From D towards DQG, one inequality at a time: dioxirane (CH₂O₂) with O1–O2 at 1.8 Å, (6e, 6o)

The model geometry is C2v, with these bond lengths in Å: each C–O 1.37; O1–O2 1.47; each C–H 1.09. Angle: H1–C–O1 117°. Dihedral: H1–C–O1–O2 about −109°. From there O1–O2 is set to 1.8 Å, with the other exactly given coordinates fixed. H is the Coulomb Hamiltonian of 6 electrons in the 6 natural orbitals of a ¹A₁ CASSCF/cc-pVDZ solution, with 9 inner orbitals (4 a₁, 1 a₂, 2 b₁, 2 b₂) kept full. This finite model is defined by its integrals in double precision, and its lower bounds say nothing about the continuum.

Orbitals (C2v labels; main atomic weights):
1 (a₁): σ(C–O); O 2p 65%, C 2p 23%
2 (b₂): σ(C–O); O 2p 64%, C 2p 33%
3 (a₁): σ(O1–O2); O 2p 97%
4 (b₂): σ*(O1–O2); O 2p 97%
5 (b₂): σ*(C–O); C 2p 58%, O 2p 27%
6 (a₁): σ*(C–O); C 2s 28%, C 2p 27%, O 2p 26%, non-valence 10%

The determinant Φ with occupations |222000⟩ lies at −188.5670 hartree. E is H's lowest singlet eigenvalue, in millihartree (mEh) from there, and −E will be called the correlation energy. Starting from the D lower bound, how much does each short violated inequality of type Q or G buy?

Energy bounds are rounded outwards (lower ones down, upper ones up). The gaps and percentages that follow come from the printed numbers.

⟨H⟩ is linear in the one- and two-electron density matrices (the moments), so its minimum under conditions that every state obeys is a lower bound, here certified in interval arithmetic. The minimizing moments are called the optimum. With annihilators a, occupations n = a†a and their total N, ⟨B†B⟩ ≥ 0 for any linear combination B of monomials aa (D), a†a† (Q) or a†a (G). The moments are spin-invariant, and obey the sum rules ⟨X(N − 6)⟩ = ⟨XS_z⟩ = 0 for X = 1 or a†a.

Full CI (92 ¹A₁ functions) gives a state Ψ with the leading weights |222000⟩ 0.861, |220200⟩ 0.108, |112011⟩ 0.0073, |211101⟩ 0.0054, |121110⟩ 0.0049, |202020⟩ 0.0045 and occupations 1.977, 1.971, 1.767, 0.234, 0.027, 0.024. Ψ proves E ≤ −161.94 and is numerically exact, so a lower bound's gap to that is its own slack. D gives E ≥ −2967.3, a gap of 1732% of the correlation energy, and DQG gives E ≥ −171.83 (6.1%, in 0.2 s). Each step below finds a few monomials that expose a violation in the last optimum, imposes the condition on all their combinations (a small block of its matrix), and minimizes again. Progress is given as a share of the way from D to DQG. Moments are uncertified, and those of the D optimum include the occupations 2.701, 2.715, 0.048, 0.006, 0.280, 0.251.

Step 1. The optimum violates G on orbitals 1, 2 [σ(C–O)]. Take B₁ = a†₁↑a₂↓ and B₂ = a†₂↑a₁↓.
rounded mean of | Ψ | D
B₁†B₁ = (1−n₁↑)n₂↓ = n₂↓ − n₁↑n₂↓ | 0.007 | 0.137
B₂†B₂ = n₁↓(1−n₂↑) = n₁↓ − n₁↓n₂↑ | 0.010 | 0.130
B₁†B₂ = a†₂↓a₁↑a†₂↑a₁↓ = −a†₂↑a†₂↓a₁↓a₁↑ | −0.005 | 2.434
In the last column the cross term's size exceeds the Cauchy–Schwarz limit √(0.137×0.130) = 0.133. For B = B₁ − B₂, ⟨B†B⟩ = 0.137 + 0.130 − 2×2.434 = −4.601, against 0.027 in Ψ. Then E ≥ −2398.1, up by 569.2, and 20% of the way.

Step 2. The optimum violates G on orbitals 1 [σ(C–O)] and 3 [σ(O1–O2)]. For B = a†₁↑a₃↓, B†B = (1−n₁↑)n₃↓ = n₃↓ − n₁↑n₃↓ has the mean 0.008 in Ψ, but −0.946 in that optimum. Then E ≥ −2372.0, up by 26.1, and 21% of the way.

Step 3. The optimum violates G on orbitals 1, 2 [σ(C–O)], 3 [σ(O1–O2)] and 4 [σ*(O1–O2)]. Take B₁ = a†₄↓a₂↓ and B₂ = a†₃↑a₁↑.
rounded mean of | Ψ | after step 2
B₁†B₁ = n₂↓(1−n₄↓) = n₂↓ − n₂↓n₄↓ | 0.872 | −0.118
B₂†B₂ = n₁↑(1−n₃↑) = n₁↑ − n₁↑n₃↑ | 0.114 | −0.236
B₁†B₂ = a†₂↓a₄↓a†₃↑a₁↑ = −a†₂↓a†₃↑a₄↓a₁↑ | 0.000 | −0.998
The last column's −0.236 for B₂ is already impossible, and the cross term makes it worse. For B = B₁ + B₂, ⟨B†B⟩ = −0.118 − 0.236 − 2×0.998 = −2.350, against 0.986 in Ψ. Then E ≥ −2358.6, up by 13.4, and 22% of the way.

Step 4. The optimum violates G on orbitals 1, 2 [σ(C–O)], 3 [σ(O1–O2)] and 4 [σ*(O1–O2)]. Take B₁ = a†₂↑a₄↓ and B₂ = a†₁↑a₃↓.
rounded mean of | Ψ | after step 3
B₁†B₁ = (1−n₂↑)n₄↓ = n₄↓ − n₂↑n₄↓ | 0.004 | 0.144
B₂†B₂ = (1−n₁↑)n₃↓ = n₃↓ − n₁↑n₃↓ | 0.008 | 0.000
B₁†B₂ = a†₄↓a₂↑a†₁↑a₃↓ = −a†₁↑a†₄↓a₃↓a₂↑ | 0.000 | 1.032
In the last column B₂ has a mean square of about zero, which by Cauchy–Schwarz leaves no room for such a cross term. For B = B₁ − B₂, ⟨B†B⟩ = 0.144 + 0.000 − 2×1.032 = −1.920, against 0.012 in Ψ. Then E ≥ −2108.9, up by 249.7, and 31% of the way.

Step 5. The optimum violates Q on orbitals 1, 2 [σ(C–O)]. Take B₁ = a†₁↑a†₂↓ and B₂ = a†₁↓a†₂↑.
rounded mean of | Ψ | after step 4
B₁†B₁ = (1−n₁↑)(1−n₂↓) = 1 − n₁↑ − n₂↓ + n₁↑n₂↓ | 0.004 | −0.255
B₂†B₂ = (1−n₁↓)(1−n₂↑) = 1 − n₁↓ − n₂↑ + n₁↓n₂↑ | 0.004 | −0.255
B₁†B₂ = a₂↓a₁↑a†₁↓a†₂↑ = a†₁↓a†₂↑a₂↓a₁↑ | −0.004 | 0.833
The last column's −0.255 for B₁ is already impossible, and the cross term makes it worse. For B = B₁ − B₂, ⟨B†B⟩ = −0.255 − 0.255 − 2×0.833 = −2.176, against 0.016 in Ψ. Then E ≥ −1903.9, up by 205.0, and 38% of the way.

Step 6. The optimum violates G on orbitals 3 [σ(O1–O2)] and 4 [σ*(O1–O2)]. Take B₁ = a†₄↑a₃↓ and B₂ = a†₃↑a₄↓.
rounded mean of | Ψ | after step 5
B₁†B₁ = n₃↓(1−n₄↑) = n₃↓ − n₃↓n₄↑ | 0.878 | 0.383
B₂†B₂ = (1−n₃↑)n₄↓ = n₄↓ − n₃↑n₄↓ | 0.112 | 0.146
B₁†B₂ = a†₃↓a₄↑a†₃↑a₄↓ = −a†₃↑a†₃↓a₄↓a₄↑ | 0.312 | 0.842
In the last column the cross term's size exceeds the Cauchy–Schwarz limit √(0.383×0.146) = 0.236. For B = B₁ − B₂, ⟨B†B⟩ = 0.383 + 0.146 − 2×0.842 = −1.155, against 0.366 in Ψ. Then E ≥ −1798.7, up by 105.2, and 42% of the way.

Step 7. The optimum violates G on orbitals 3 [σ(O1–O2)] and 4 [σ*(O1–O2)]. For B = a†₃↑a₄↑, B†B = (1−n₃↑)n₄↑ = n₄↑ − n₃↑n₄↑ has the mean 0.116 in Ψ, but −0.386 in that optimum. Then E ≥ −1779.9, up by 18.8, and 42% of the way.

Step 8. The optimum violates G on orbitals 1 [σ(C–O)] and 3 [σ(O1–O2)]. Take B₁ = a†₁↑a₃↓ and B₂ = a†₃↑a₁↓.
rounded mean of | Ψ | after step 7
B₁†B₁ = (1−n₁↑)n₃↓ = n₃↓ − n₁↑n₃↓ | 0.008 | 0.120
B₂†B₂ = n₁↓(1−n₃↑) = n₁↓ − n₁↓n₃↑ | 0.113 | 0.107
B₁†B₂ = a†₃↓a₁↑a†₃↑a₁↓ = −a†₃↑a†₃↓a₁↓a₁↑ | −0.004 | 0.707
In the last column the cross term's size exceeds the Cauchy–Schwarz limit √(0.120×0.107) = 0.113. For B = B₁ − B₂, ⟨B†B⟩ = 0.120 + 0.107 − 2×0.707 = −1.187, against 0.129 in Ψ. Then E ≥ −1773.9, up by 6.0, and 43% of the way.

Step 9. The optimum violates G on orbitals 1, 2 [σ(C–O)], 3 [σ(O1–O2)] and 4 [σ*(O1–O2)]. Take B₁ = a†₂↑a₁↑ and B₂ = a†₃↓a₄↓.
rounded mean of | Ψ | after step 8
B₁†B₁ = n₁↑(1−n₂↑) = n₁↑ − n₁↑n₂↑ | 0.014 | 0.113
B₂†B₂ = (1−n₃↓)n₄↓ = n₄↓ − n₃↓n₄↓ | 0.116 | 0.000
B₁†B₂ = a†₁↑a₂↑a†₃↓a₄↓ = a†₁↑a†₃↓a₄↓a₂↑ | 0.000 | −0.465
In the last column B₂ has a mean square of about zero, which by Cauchy–Schwarz leaves no room for such a cross term. For B = B₁ + B₂, ⟨B†B⟩ = 0.113 + 0.000 − 2×0.465 = −0.817, against 0.130 in Ψ. Then E ≥ −1733.2, up by 40.7, and 44% of the way.

Step 10. The optimum violates Q on orbitals 1, 2 [σ(C–O)] and 3 [σ(O1–O2)]. Take B₁ = a†₂↑a†₃↓ and B₂ = a†₁↑a†₂↓.
rounded mean of | Ψ | after step 9
B₁†B₁ = (1−n₂↑)(1−n₃↓) = 1 − n₂↑ − n₃↓ + n₂↑n₃↓ | 0.004 | 0.047
B₂†B₂ = (1−n₁↑)(1−n₂↓) = 1 − n₁↑ − n₂↓ + n₁↑n₂↓ | 0.004 | 0.006
B₁†B₂ = a₃↓a₂↑a†₁↑a†₂↓ = a†₁↑a†₂↓a₃↓a₂↑ | 0.001 | −0.384
In the last column the cross term's size exceeds the Cauchy–Schwarz limit √(0.047×0.006) = 0.017. For B = B₁ + B₂, ⟨B†B⟩ = 0.047 + 0.006 − 2×0.384 = −0.715, against 0.010 in Ψ. Then E ≥ −1712.6, up by 20.6, and 45% of the way.

Some later steps, taken in the same way:
step | type | the block's lowest eigenvalue | E ≥ | of the way | gap over −E
15 | G | −0.26 | −1548.8 | 51% | 856%
20 | G | −0.28 | −1379.4 | 57% | 752%
30 | Q | −0.17 | −1179.2 | 64% | 628%
40 | G | −0.12 | −1032.5 | 69% | 538%

At step 10, withdrawing the block of step 1, 2, 3, 4, 5, 6, 7, 8, 9 or 10 would cost 286.3, under 0.1, under 0.1, 418.9, 52.3, 149.6, under 0.1, 4.0, 44.5 or 20.6 mEh. After step 40, the whole matrices still have an eigenvalue of −0.51 in Q and −1.9 in G.